3 particles with the Coulomb repulsion 1/r in a periodic 2D cell

3 identical classical particles lie in a periodic cell of area 3, which is a rhombus with cos γ = 1/4. They and their images interact by v(r) = 1/r, in a uniform neutralizing background. Enclose e₀, the least value of the energy per particle e.

Bounds, including those on the frustration, are rounded outwards (lower ones down, upper ones up). Gaps come from the printed bounds.

The edges are 1.76, 1.76, and the wave exp(2πik·x) with indices (n₁ n₂) has k² = q/5.809, where q = 2n₁² + 2n₂² − n₁n₂. Take Ewald's split v = s + w with s = erfc(√π r)/r, and let a hat denote the Fourier transform. Then e = b + ½ Σ s(r) + ½ Σ m ŵ(k). The first sum is over a particle's partners and images, averaged over particles, and the second over k ≠ 0, with m = |Σ exp(2πik·x)|²/9. The constant is b = [−ŝ(0) − w(0)]/2 = −2. Both sums are nonnegative, and a particle's own images give 1.17×10⁻⁵, so e₀ ≥ −2.0000.

A Bravais lattice fits if its reciprocal basis has integer indices with determinant ±3. The best found are:
basis | q | first three r (partners) | ½ Σ s | ½ Σ m ŵ | e, at most
(1 −1) (1 2) | 5, 8 | 0.928 (2), 1.173 (4), 1.76 (4) | 0.0271905733 | 0.0271905733 | −1.945618853
(1 1) (1 −2) | 3, 12 | 0.719 (2), 1.437 (6), 1.76 (4) | 0.1004 | 0.1004 | −1.799
(1 0) (1 3) | 2, 17 | 0.587 (2), 1.173 (2), 1.711 (2) | 0.244 | 0.244 | −1.512
None of 303 numerical descents beats the first.

Following Delsarte and Yudin, move a function g(x) = Σ g_k cos(2πk·x)/3 from the first sum to the second. Both stay nonnegative if g lies below s summed over images and g_k ≥ −ŵ(k), and the bound rises by [g₀ − g(0)]/2. Linear programs find g, and Taylor bounds on boxes prove the inequality. Gaps are relative to the 0.0544 between b and the upper bound. Unused waves have g_k = 0, so their ½ Σ m ŵ is dropped, which is listed for the best trial on the same scale. The relaxed (dual) optimum can give an unused wave an impossible m ≤ −0.002, and the first with k² < 5.5 is named.
q up to | waves | lower bound | gap | dropped | violated | seconds
3 | 6 | −1.9729 | 50% | 50% | – | 0.05
5 | 8 | −1.95131 | 10% | 10% | m(2 2) = −0.014 | 0.09
12 | 22 | −1.9456324 | 0.025% | under 0.1% | – | 0.2 (second of two passes)
18 | 30 | −1.94562070 | 0.0034% | under 0.1% | – | 0.06
27 | 42 | −1.945618882 | 5.3×10⁻⁵% | under 0.1% | – | 0.06 (second of two passes)
So −1.945618882 ≤ e₀ ≤ −1.945618853. The smallest gaps also reflect the solver's tolerance, which tightens from row to row.

Some waves of the best certificate, with m averaged over those related by symmetry (uncertified; 0 means zero within the solvers' tolerance):
indices | number | q | k | ŵ | ŵ + g_k | m, relaxed | m, trial
(1 0) | 4 | 2 | 0.587 | 0.241 | 0.150 | 0 | 0
(1 1) | 2 | 3 | 0.719 | 0.0997 | 0.00028 | 0 | 0
(1 −1) | 2 | 5 | 0.928 | 0.0216 | 0 | 1 | 1
(2 0) | 4 | 8 | 1.173 | 0.00278 | 6.2×10⁻⁵ | 0 | 0
(2 1) | 4 | 8 | 1.173 | 0.00278 | 0 | 1 | 1
(2 −1) | 4 | 12 | 1.437 | 0.000219 | 8.0×10⁻⁵ | 0 | 0
(2 2) | 2 | 12 | 1.437 | 0.000219 | 0.0213 | 0 | 0
(3 1) | 4 | 17 | 1.711 | 1.05×10⁻⁵ | 0.00027 | 0 | 0
(3 0) | 4 | 18 | 1.760 | 5.81×10⁻⁶ | 0 | 1 | 1

The infinite triangular crystal has e = −1.960515789. This cell provably frustrates it, by between 0.0148 and 0.0149 per particle.